34 + 4 unequal charges on the sphere S⁴ with the Coulomb repulsion 1/r

38 classical particles lie on the unit sphere in ℝ⁵: 34 of kind A with charge q = 1 and 4 of kind B with charge q = 2. A pair at chord distance r has the energy qq′ times 1/r. Enclose the lowest total energy E₀.

Bounds are rounded outwards (lower ones down, upper ones up). Unless stated otherwise, gaps come from the printed bounds, and shares of the gap are rounded so that they add up.

With t = x·y = 1 − r²/2, two unit charges have f(t) = 1/(2 − 2t)^(1/2). The zonal polynomials of S⁴ are P₁ = t, P₂ = (5t² − 1)/4, P₃ = (7t³ − 3t)/4, P₄ = (21t⁴ − 14t² + 1)/8, … By the addition theorem, Σ_ij z_i z_j P_k(t_ij) ≥ 0 for any weights z.

First take z = q. Then any h = Σ c_k P_k ≤ f with c₁, c₂, … ≥ 0 gives E₀ ≥ [1764c₀ − 50h(1)]/2, as Σq = 42 and Σq² = 50. That is the Delsarte–Yudin problem for M = 882/25 ≈ 35.28 equal particles. If their low multipoles vanished, a particle's partners would have Σ t^j = M⟨t^j⟩ − 1, with the uniform average ⟨t^j⟩, that is −1, 6.056, −1, 2.024, −1, 0.68, … The best h of degree m touches f at the nodes t of their Gauss or Radau rule, with weights w, and proves 25 Σ w f. The table uses the unrounded t and w.
m | t (w) | f(t) | lower bound
1 | −0.029 (34.28) | 0.6970 | 597.3
2 | −1 (5.39), 0.152 (28.89) | 0.5000, 0.7678 | 621.9
3 | −0.489 (15.55), 0.353 (18.73) | 0.5794, 0.8790 | 636.83
4 | −1 (1.33), −0.349 (17.34), 0.409 (15.61) | 0.5000, 0.6087, 0.9198 | 639.48
5 | −0.810 (3.38), −0.271 (16.41), 0.426 (14.49) | 0.5256, 0.6273, 0.9336 | 639.984

A single h touches f at the same t for all pairs, whatever their charges. Instead give pairs of the kinds a and b their own h_ab = c_ab + Σ G_k[a, b] P_k ≤ f. If the matrices G_k are positive semidefinite, each multipole term T_k = ½ Σ_ij q_i q_j G_k[a_i, a_j] P_k(t_ij) is nonnegative, and E is a constant plus Σ_pairs qq′(f − h_ab) + Σ T_k. A certificate of degree 4, checked in interval arithmetic, is
h_AA = 0.776929 + 0.48147 P₁ + 0.32536 P₂ + 0.18634 P₃ + 0.06552 P₄
h_AB = 0.773454 + 0.46315 P₁ + 0.29447 P₂ + 0.14852 P₃ + 0.04303 P₄
h_BB = 0.76913 + 0.44554 P₁ + 0.26652 P₂ + 0.11838 P₃ + 0.02826 P₄
The G_k pass an exact positivity test, with determinants 6.2×10⁻⁶, 2.4×10⁻⁶, 7.4×10⁻⁷, 1.4×10⁻⁸. The constant is qq′c_ab for each pair, less ½q² Σ_k G_k[a, a] for each particle:
E₀ ≥ 561 × 0.776929 + 272 × 0.773454 + 24 × 0.76913 − 17 × 1.05869 − 8 × 0.8587 = 639.828447.

Semidefinite programs give the best certificates. The middle columns are the dual optimum's nearest shell with at least 0.05 partners, as t (partners), and are uncertified.
degree | A around A | A around B | B around B | lower bound | seconds
1 | −0.02 (33) | −0.045 (34) | −0.07 (3) | 597.3 | 0.05
2 | 0.167 (27.89) | 0.126 (28.05) | 0.083 (3) | 622.0 | 0.08
4 | 0.447 (14.19) | 0.337 (17.75) | 0.234 (1.58) | 639.83 | 0.1
5 | 0.476 (12.7) | 0.352 (15.16) | 0.232 (3) | 640.570 | 0.2
6 | 0.475 (12.68) | 0.353 (15.43) | 0.235 (2.72) | 640.571 | 0.2
10 | 0.477 (12.41) | 0.356 (15.72) | 0.235 (2.39) | 640.612 | 0.3
18 | 0.477 (12.41) | 0.356 (15.72) | 0.235 (2.39) | 640.612 | 0.6

The best of 800 numerical descents has its nearest pairs in these ranges (up to four in a row).
pairs | t (partners) | energy of all such pairs
A around A | 0.55 to 0.41 (11.06), 0.26 to 0.2 (1.88), 0.06 to −0.36 (15.29), −0.5 to −0.53 (0.94) | 426.4610
A around B | 0.43 to 0.31 (14), 0.21 (1), −0.25 (1), −0.32 to −0.33 (6) | 194.9691
B around B | 0.24 (3) | 19.4662
So 640.612 ≤ E₀ ≤ 640.897. Relative to the correlation energy (the 44.70 saved over random positions), the gap is 2.0% with a single h of degree 5, and with matrices 98% at degree 1, 42% at 2, 2.4% at 4, 0.73% at 5, 0.73% at 6, 0.64% at 10 and 0.64% at 18.

From unrounded values, the last gap comes from f − h on AA pairs (36%), T₅ (27%), f − h on AB pairs (15%), T₉ (9%) and other terms, each no larger (13% in all). In the degree-18 certificate, the top eigenvectors of G₁, G₂, …, times the charges, weight a B 1.9, 1.74, 1.48, 1.1, 0.44 times as much as an A, against the charge ratio 2.